Exact dimer ground states of a spin-(½, ½, 5/2, 5/2) chain with two dimers per cell

Each cell n ∈ ℤ has spins aₙ, bₙ, cₙ and dₙ of lengths ½, ½, 5/2 and 5/2 (ħ = 1), in that order. With Tₙ = aₙ + bₙ and Uₙ = cₙ + dₙ,

H = D + λV, D = Σₙ [0.5 Tₙ² + 0.5 Uₙ²], V = Σₙ [cₙ·Tₙ + dₙ·Tₙ + aₙ·Uₙ + aₙ₊₁·Uₙ].

Singlets on these dimers have energy 0. Bracket the range −λ₋ ≤ λ ≤ λ₊ in which no state is lower.

Bounds are rounded outwards (lower ones down, upper ones up), but values after ≈ are rounded to the nearest. Percentages come from the printed bounds.

If C is a spin, or a sum of spins, outside a dimer of total spin T, and has length at most ℓ, then −r T²/2 ≤ C·T ≤ ℓ T²/2, with r = 1 for ℓ = ½ and ℓ + 1 otherwise, the triplet being the worst case. H ≥ 0 as long as each dimer's term in D pays for its terms in λV.

For λ > 0, the terms of V, grouped by dimer, obey (cₙ + dₙ)·Tₙ ≥ −6 Tₙ²/2 and (aₙ + aₙ₊₁)·Uₙ ≥ −2 Uₙ²/2, so λ₊ ≥ 1/6. H is also the sum of the translates of

0.5 T₁² + 0.5 U₁² + λ[c₁·T₁ + d₁·T₁ + a₁·U₁ + a₂·U₁],

which on a₁…a₂ first turns negative at |λ| = 0.5632 for total spin ½, 0.8750 for 3/2, 1.1000 for 5/2 and 1.3333 for 7/2 (and no sooner for any other), so λ₊ ≥ 0.563.

Any state with ⟨λV⟩ < 0 wins once |λ| > ⟨D⟩/|⟨V⟩|. Trial states that gained little or nothing are left out. As a product state that repeats every two cells, couple a₁ + c₁ (spin 3) with d₁ to total spin ½, pointing up, so that ⟨a₁·d₁⟩ = −5/3, ⟨c₁·d₁⟩ = −25/3, ⟨aᶻ₁⟩ = 2/9, ⟨cᶻ₁⟩ = 10/9 and ⟨dᶻ₁⟩ = −5/6; likewise a₂ + c₂ with d₂, pointing down; point b₂ up and b₁ down. Per cell this has ⟨D⟩ = 19/18 and ⟨V⟩ = −335/324, so λ₊ ≤ 342/335 ≈ 1.0209. The best state of a finite run, with singlets elsewhere, gives λ₊ ≤ 2/3 on a₁…d₁ (total spin 0) and 0.6260 on a₁…b₂ (0). Sharing each term among its copies in a cluster, equally or optimally, gives these lower bounds on λ₊:

best cluster tried of each length | equal shares | optimized | short of 0.626 by | time
a₁…a₂ | 0.563 | 0.563 | 10% | 0.04 s
c₁…d₂ | 0.4999 | 0.5999 | 4.2% | 0.4 s
c₁…a₃ | 0.466 | 0.615 | 1.8% | 2 s

So 0.615 ≤ λ₊ ≤ 0.626. The lower bound comes from the row c₁…a₃, and the upper from the finite run a₁…b₂, by separate certificates that are not printed.

For λ < 0, the terms of −V, grouped by dimer, obey −(cₙ + dₙ)·Tₙ ≥ −5 Tₙ²/2 and −(aₙ + aₙ₊₁)·Uₙ ≥ −Uₙ²/2, so λ₋ ≥ 1/5. H is also the sum of the translates of

0.5 T₁² + 0.5 U₁² + λ[c₁·T₁ + d₁·T₁ + a₁·U₁ + a₂·U₁],

which on a₁…a₂ first turns negative at |λ| = 1.0000 for total spin 5/2, 1.0000 for 7/2, 1.1667 for 9/2 and 1.3750 for 11/2 (and no sooner for any other), so λ₋ ≥ 1.

As a product state that repeats every cell, point a₁, b₁, c₁, d₁ up. Per cell this has ⟨D⟩ = 16 and ⟨V⟩ = 10, so λ₋ ≤ 8/5. Finite runs give λ₋ ≤ 4/3 on a₁…d₁ and 1.0843 on a₁…b₂ (total spin 3). Matrix-product states of bond dimension χ give λ₋ ≤ 4.0001/3.9999 ≤ 1.0001 (χ = 4). Optimally weighted clusters of up to 5 spins add nothing visible to 1. So 1 ≤ λ₋ ≤ 1.0001. The upper bound comes from the state with χ = 4, by a separate certificate that is not printed.